7 repelling beads joined by 11 springs

Classical beads a to g move in three dimensions. Each of the springs ab, af, bc, bf, cd, de, df, dg, ef, eg, fg has the energy r²/2, and each of the 21 pairs of beads adds 1/r, r being their distance. Springs can cross. Enclose the lowest energy E₀.

Bounds are rounded outwards (lower ones down, upper ones up), the best c down, and energies in other dimensions up. Gaps come from the printed bounds.

For any w > 0, 1/r ≥ m(w) − wr²/2 with m = (3/2)w^(1/3), and equality at w = 1/r³. Giving each pair a weight w leaves Σ m(w) plus a quadratic form in the positions, with the matrix Ω = L − L(w), where L is the springs' graph Laplacian and L(w) that of the weights. So Ω ⪰ 0 proves E₀ ≥ Σ m(w).

Equal weights. The degrees are 2, 3, 2, 4, 3, 5, 3, and det(λ − L) = λ(λ − 4)(λ⁵ − 18λ⁴ + 121λ³ − 374λ² + 523λ − 266). Its lowest nonzero root, 1.301, must cover the eigenvalue 7w of L(w), so w = 0.1858 (rounded down) and E₀ ≥ 17.97.

Paths. There are 11, 10 pairs at graph distances D = 1, 2. Try w = c/D³. By Cauchy–Schwarz a pair's r² is at most D times the sum of r² along a shortest path, so it loads each spring there by c/D², shared equally among such paths. The loads, divided by c, are
af bf cd: 1 + 3/4 = 1.75
bc df ef fg: 1 + 2/4 = 1.5
ab de dg: 1 + 1/4 = 1.25
eg: 1
Loads up to 1 keep Ω ⪰ 0, so c ≈ 0.5714. The unrounded c gives m ≈ 1.2447, 0.6224 and E₀ ≥ 19.91. Testing Ω directly allows c = 0.6461, for 20.74.

Free weights. E is convex in the Gram matrix of the beads, so its minimum in 6 dimensions is easy to find, and its unrounded distances give the best w, here rounded down.
pairs | D | r | w | m
ab | 1 | 1.065 | 0.827 | 1.40797
af | 1 | 1.244 | 0.519 | 1.20544
bc | 1 | 1.196 | 0.583 | 1.25309
bf | 1 | 1.224 | 0.544 | 1.22450
cd | 1 | 1.279 | 0.477 | 1.17201
de dg | 1 | 1.079 | 0.796 | 1.39015
df | 1 | 1.096 | 0.76 | 1.36887
ef fg | 1 | 1.171 | 0.623 | 1.28111
eg | 1 | 0.951 | 1.16 | 1.57608
ac | 2 | 2.207 | 0.0929 | 0.67935
ad | 2 | 2.228 | 0.0903 | 0.67296
ae ag | 2 | 2.336 | 0.0784 | 0.64199
bd | 2 | 1.690 | 0.207 | 0.88732
be bg | 2 | 2.248 | 0.088 | 0.66719
ce cg | 2 | 2.239 | 0.089 | 0.66971
cf | 2 | 1.703 | 0.202 | 0.88012
Ω has the diagonal 0.314, 0.663, 0.467, 0.874, 0.166, 1.729, 0.166, and exact elimination finds only the positive pivots 0.314, 0.568, 0.204, 0.007, 0.004, 0.003. So E₀ ≥ 21.6280. Weights of 14 digits (<0.01 s) give 21.634881, and with the best of 150 descents in 3D,
21.634881 ≤ E₀ ≤ 21.634882.

Relative to the upper bound, the gap is 17% with equal weights, 8.0% with paths, 4.1% with the best c and under 0.0001% with free weights. The relaxed optimum spans 3 dimensions (numerically), with Σx² = 5.33, 2.94, 0.452 along its principal axes. The best energies found in 1D (25.9942) and in 2D (21.8389) obey the same bound.